Six protons in the 0h9/2 shell with a schematic force: bounds on the lowest I = 8 level

Six protons occupy one j = 9/2 orbit, a finite basis of 10 states. In MeV,
H = n₂ + n₄ + 2 n₆ − 2 n₈,
where n_J counts the pairs of angular momentum J = 0, 2, …, 8. Bound E, the lowest of the two levels with total spin I = 8.

Bounds are rounded outwards (lower ones down, upper ones up), and the certificate's collected terms down. Gaps and percentages come from the printed numbers.

⟨H⟩ depends only on the mean n_J ≥ 0, so minimizing it under any conditions that every state obeys bounds E from below. There are 6·5/2 = 15 pairs, so E ≥ 15·(−2) = −30. Written as a sum over pairs, I² fixes X = 6 n₂ + 20 n₄ + 42 n₆ + 72 n₈ at I(I + 1) + 6·4·j(j + 1) = 72 + 594 = 666. These sum rules give −18.50, at n₀ = 23/4 and n₈ = 37/4.

The square of the rank-k multipole operator (k = 2, …, 9) can't be negative. Recoupled into pairs, it is G_k = 6 + 2 Σ R_k(J) n_J ≥ 0, with R_k(J) = −10{9/2 9/2 J; 9/2 9/2 k} (a 6j symbol). The four holes form pairs too. In a channel of w = 2J + 1 states, reordering the operators counts h_J = n_J + w(1 − 2·6/10) ≥ 0 of them, so n₀ ≥ 1/5, n₂ ≥ 1, n₄ ≥ 9/5, n₆ ≥ 13/5 and n₈ ≥ 17/5. With v particles unpaired (the seniority), the quasi-spin Casimir gives n₀ = (6 − v)(6 − v)/20. The levels divide into 1 with v = 2 and 1 with v = 4, so n₀ ≤ 4/5.

Of these 14 inequalities the minimum violates eight. Each step imposes the violated one that raises the bound most. Only the closest runners-up are named, and bounds come from the unrounded minima.
1. G₃ = 6 − (858 n₀ + 299 n₂ − 347 n₄ − 160 n₆ + 420 n₈)/429 is −14.6 there. Imposing G₃ ≥ 0 gives E ≥ −9.54, at n₀ = 1.587, n₄ ≈ 5.76 and n₈ ≈ 7.65. In its place, n₆ ≥ 13/5 would give −10.27, G₉ (which was −5.5) would give −11.33 and n₀ ≤ 4/5 would give −12.20.
2. Imposing n₆ ≥ 13/5 gives E ≥ −4.15, at n₀ ≈ 1.83, n₄ ≈ 3.93, n₆ = 13/5 and n₈ ≈ 6.64. In its place, G₄ (which was −2.2) would give −7.12, n₀ ≤ 4/5 would give −8.96 and n₂ ≥ 1 would give −9.12.
3. Imposing n₀ ≤ 4/5 gives E ≥ −3.40, at n₀ = 4/5, n₂ ≈ 1.80, n₄ ≈ 3.06, n₆ = 13/5 and n₈ ≈ 6.73. In its place, n₂ ≥ 1 would give −3.74.
Now all 14 hold. For a certificate, subtract the conditions with rounded multipliers, collect terms, and give all 15 pairs the lowest coefficient:
H ≥ H − 0.4065 G₃ − 2.139 h₆ − 0.7327 (4/5 − n₀) + 0.04372 (X − 666)
≥ −26.5813 + 1.5457 n₀ + 1.5456 n₂ + 1.5455 n₄ + 1.5456 n₆ + 1.5458 n₈
≥ −26.5813 + 15·1.5455 ≥ −3.40.
Leaving out one group at a time, the linear program falls to −5.01 without the hole pairs, to −4.20 without the odd-rank G_k and to −3.74 without seniority, and can spare the even-rank G_k.

Trial states in this sector bound E from above. The one of seniority 2, with n_J ≈ 0.80, 1.55, 2.48, 4.18, 5.99, gives E ≤ 0.41. One of greatest G₂, with n_J ≈ 0.75, 1.46, 2.89, 3.77, 6.12, gives E ≤ −0.35. The best I = 8 vector in 5 determinants (20 ms), with n_J ≈ 0.67, 1.41, 3.16, 3.61, 6.15, gives E ≤ −0.50. The best vector's excess of 2.90 MeV over −3.40 comes from the certificate's terms (multiplier times value in the unrounded state), led by 2.139·1.01 for h₆ (74%), 0.4065·1.56 for G₃ (22%) and 0.7327·0.128 for (4/5 − n₀) (3%). The other 1% is rounding and smaller terms.

For O of the form a†a†a† (T1) or a†a†a (T2), the three-body terms of O†O + OO† ≥ 0 cancel, which leaves 22 matrix conditions on the n_J, of size ≤ 5. Step 3 violates eight, above all T2 at rank 3/2. That one implies −15 n₀ − 7 n₂ + 47 n₄ + 206 n₆ − 131 n₈ ≥ 0, where step 3 has −227, and this cut alone gives −1.35. With all 22, a minimum (uncertified) has n_J ≈ 0.80, 1.20, 3.40, 3.34, 6.26.
conditions | E ≥ | gap | time
sum rules | −18.50 | 720% | <1 ms
linear program | −3.40 | 116% | <1 ms
+ T1 | −3.24 | 110% | 20 ms
+ T2 | −1.23 | 29% | 40 ms
Gaps to the upper bound are shares of the 2.50 MeV of binding below 2.00, the mean energy of all states. So −1.23 ≤ E ≤ −0.50 MeV, with the lower bound from the T2 row, whose own certificate isn't printed.

Adding ⟨H⟩ ≤ −0.5 and extremizing each n_J encloses its mean in the true lowest state.
J | linear program | + T1, T2
0 | 0.20 to 0.80 | 0.21 to 0.80
2 | 1.00 to 3.02 | 1.00 to 2.41
4 | 1.80 to 4.51 | 2.53 to 4.02
6 | 2.60 to 3.96 | 3.28 to 3.83
8 | 6.09 to 6.79 | 6.09 to 6.28